Contact wells on a ring

(a) A particle on a ring of length 2 has H = −d²/dx² − Σgᵢδ(x − xᵢ) (ħ²/2m = 1), with g = (2, 1/2) at the points 0, 1. Enclose the lowest energy E₀.
(b) As in (a), with g = (2, 3/2).
(c) As in (a), with g = (2, 3).

Bounds are rounded outwards (lower ones down, upper ones up). Gaps and percentages come from the rounded numbers as printed.

(a) At fixed values v on the wells, the least ∫(ψ′² + κ²ψ²) is κv·Mv. A stretch of length L adds coth κL to M's diagonal at both ends and −1/sinh κL between them. So E₀ ≥ −κ² exactly when κM − diag g ≥ 0, and as no off-diagonal entry is positive it is enough that κ(Mv)ᵢ ≥ gᵢvᵢ for one positive v. Rational e^κ makes M rational.

κ = ln 5 gives (coth, 1/sinh) = (13/12, 5/12) for L = 1. With v = (1, 1),
  (4/3) ln 5 ≥ 2, as (Mv)₁ = 13/6 − 5/6 = 4/3
  (4/3) ln 5 ≥ 1/2, as (Mv)₂ = −5/6 + 13/6 = 4/3
so E₀ ≥ −ln²5 > −2.591.

κ = ln(11/3) gives (coth, 1/sinh) = (65/56, 33/56) for L = 1. With v = (8, 5),
  (355/28) ln(11/3) ≥ 16, as (Mv)₁ = 130/7 − 165/28 = 355/28
  (61/28) ln(11/3) ≥ 5/2, as (Mv)₂ = −66/7 + 325/28 = 61/28
so E₀ ≥ −ln²(11/3) > −1.689.

κ = ln(7/2) gives (coth, 1/sinh) = (53/45, 28/45) for L = 1. Then v = (3, 2) has Mv = (206/45, 44/45), and κv·Mv = (206/15 + 88/45) ln(7/2) < 18 + 2 = Σgv². So E₀ ≤ −ln²(7/2) < −1.569.

So −1.689 ≤ E₀ ≤ −1.569, a gap of 7.5% of |E₀|. Numerically (uncertified) E₀ ≈ −1.6075. On the same scale the lower bounds −2.591 and −1.689 miss it by 61% and 5.1%, and the upper by 2.4%.

(b) κ = ln(9/2) gives (coth, 1/sinh) = (85/77, 36/77) for L = 1. With v = (5, 4),
  (562/77) ln(9/2) ≥ 10, as (Mv)₁ = 850/77 − 288/77 = 562/77
  (320/77) ln(9/2) ≥ 6, as (Mv)₂ = −360/77 + 680/77 = 320/77
so E₀ ≥ −ln²(9/2) > −2.27.

κ = ln 4 gives (coth, 1/sinh) = (17/15, 8/15) for L = 1. Then v = (1, 1) has Mv = (6/5, 6/5), and κv·Mv = (6/5 + 6/5) ln 4 < 2 + 3/2 = Σgv². So E₀ ≤ −ln²4 < −1.92.

So −2.27 ≤ E₀ ≤ −1.92, a gap of 17% of |E₀|. Numerically (uncertified) E₀ ≈ −2.066. On the same scale the lower bound misses it by 9.9%, and the upper by 7.1%.

(c) κ = ln 7 gives (coth, 1/sinh) = (25/24, 7/24) for L = 1. With v = (2, 3),
  (29/12) ln 7 ≥ 4, as (Mv)₁ = 25/6 − 7/4 = 29/12
  (61/12) ln 7 ≥ 9, as (Mv)₂ = −7/6 + 25/4 = 61/12
so E₀ ≥ −ln²7 > −3.79.

κ = ln 6 gives (coth, 1/sinh) = (37/35, 12/35) for L = 1. Then v = (2, 3) has Mv = (76/35, 174/35), and κv·Mv = (152/35 + 522/35) ln 6 < 8 + 27 = Σgv². So E₀ ≤ −ln²6 < −3.21.

So −3.79 ≤ E₀ ≤ −3.21, a gap of 18% of |E₀|. Numerically (uncertified) E₀ ≈ −3.271. On the same scale the lower bound misses it by 16%, and the upper by 1.9%.